Rotational levels of ²⁰⁵Tl¹⁹F up to J = 80

For the ¹Σ⁺ state of ²⁰⁵Tl¹⁹F, let ρ = r/(2.099 Å) > 0 be the scaled bond length and z = 1 − 1/ρ. At rotational quantum number J, in cm⁻¹,

H_J = 0.2201(−d²/dρ² + J(J + 1)/ρ²) + V, V = 261200z² − 340000z³ − 98000z⁴ − 750000z⁵ + 9400000z⁶.

The constant B = 0.2201 belongs to the reduced mass 17.387 u. V was fitted to CCSD(T)/def2-TZVPP energies from 1.89 to 2.48 Å (rms error 2 cm⁻¹ about its unrounded minimum) and made to keep a single well outside that range; the rounded numbers define H_J.

Bound the lowest eigenvalue E(J) for J ≤ 80, and the rotational constant B₀ = 0.2201⟨1/ρ²⟩ of the J = 0 state. All claims are about this model, not about experiment.

Bounds, including the coefficients of linear ones, the range of B₀'s percentage change and any figure marked "at least", are rounded outwards (lower ones down, upper ones up). Gaps and percentages come from the printed numbers.

By Sturm's theorem V ≥ 195250(z − 0.0003)² − 0.07 for all z < 1. The right side is Kratzer's potential, 195250/ρ² − 390382.8/ρ + 195132.8. Its 1/ρ² term joins the centrifugal one, leaving a Coulomb problem at any J. With g = 195250/0.2201 = 887096.774 and n = ½ + √(g + (J + ½)²),

E(J) ≥ 195250·0.9997²·(1 − g/n²) − 0.07.

At J = 0, n = 942.358282 and E ≥ 206.9; at J = 80, n = 945.792031 and E ≥ 1619.8. The curve 195000(z − 0.0003)² − 1, also under V and with its own g = 885960.927, gives a lower bound β on the next level when n is raised by 1.

Trial functions ρ^p exp(−bρ) have rational moments. For J = 0 take p = 1088 and b = 1086, so that (2176 − k)⟨zᵏ⁺¹⟩ = (4 − 2k)⟨zᵏ⟩ + k⟨zᵏ⁻¹⟩ and ⟨z⟩ = 0.00184, ⟨z²⟩ = 0.000461460, ⟨z³⟩ = 1.69×10⁻⁶, ⟨z⁴⟩ = 6.36×10⁻⁷, ⟨z⁵⟩ = 1.94×10⁻⁹ and ⟨z⁶⟩ = 1.46×10⁻⁹. The kinetic energy is 0.2201·1086²/2175 = 119.349 and ⟨V⟩ = 120.533 − 0.575 − 0.062 − 0.001 + 0.014. The sum ε, rounded up below, is an upper bound, and with the variance σ² Temple's lower bound is ε − σ²/(β − ε).

J | Kratzer's bound | p | b | ε | σ² | β | Temple's bound
0 | 206.9 | 1088 | 1086 | 239.26 | 69.0 | 618.7 | 239.07
20 | 299.1 | 1087.4 | 1085 | 331.38 | 69.0 | 710.6 | 331.19
40 | 566.5 | 1086.5 | 1083 | 598.58 | 68.6 | 977 | 598.39
60 | 1007.4 | 1083.3 | 1078 | 1039.78 | 68.8 | 1416.6 | 1039.58
80 | 1619.8 | 1077.9 | 1070 | 1653.16 | 69.4 | 2027 | 1652.96

At J = 80 the gap between the bounds, relative to the rotational energy 1414, is 2.4% with Kratzer's curve (200 ms) and 0.014% with Temple's (70 ms, given β). Mixing in the powers ρ^(p−2) to ρ^(p+2) gives [1653.106148, 1653.106248], or 7.1×10⁻⁶% (5 ms, given β, p and b), and with ρ^(p−4) to ρ^(p+4) the gap is 7.1×10⁻⁸% (6 ms). Those nine functions give 239.210099 ≤ E(0) ≤ 239.210100, 331.325231 ≤ E(20) ≤ 331.325232, 598.525868 ≤ E(40) ≤ 598.525869, 1039.722322 ≤ E(60) ≤ 1039.722323 and 1653.106234 ≤ E(80) ≤ 1653.106235.

H_J is linear in λ = J(J + 1), so E is a minimum of linear functions and concave in λ. It lies above the chord from λ = 0 to 6480, and below the line given by the J = 0 trial function, whose ⟨1/ρ²⟩ is 2172²/(2176·2175). For all 81 values of J at once,

239.21 + 0.218193λ ≤ E(J) ≤ 239.26 + 0.219393λ.

At J = 40 (λ = 1640) this reads 597.04652 ≤ E ≤ 599.06452. The chord loses 1.5 there, against 32 for Kratzer's curve.

B₀ is the slope at λ = 0, so it lies between the slopes of the chords on either side. The operator is just as well defined for the unphysical λ = ±¼. Thirteen functions give E ≥ 239.155249616 at λ = −¼, E ≤ 239.210099572 at 0 and E ≥ 239.264949503 at ¼, so 0.21939972 ≤ B₀ ≤ 0.21939983. Zero-point motion thus changes the rotational constant of ²⁰⁵Tl¹⁹F by −0.3182% to −0.3181%. Dunham's first-order estimate, with ω = 2√(0.2201·261200) and a₁ = −340000/261200 − 2, is B + 3B²(1 + a₁)/ω = 0.21940244, too high by at least 2.6×10⁻⁶.

Concavity also makes the rigid rotor E(0) + B₀λ an upper bound. Its certified excess, beside the usual centrifugal estimate (0.2201²/261200)λ², is:

J | excess | estimate
20 | [0.032749, 0.032798] | 0.0327164
40 | [0.49977, 0.49996] | 0.498832
60 | [2.49075, 2.49116] | 2.48444
80 | [7.81404, 7.81477] | 7.7878

At J = 80 the estimate is too low by at least 0.026.

Gaps and ratios use the printed bounds unless stated. Intermediate decimals and uncertified values are each rounded from full precision.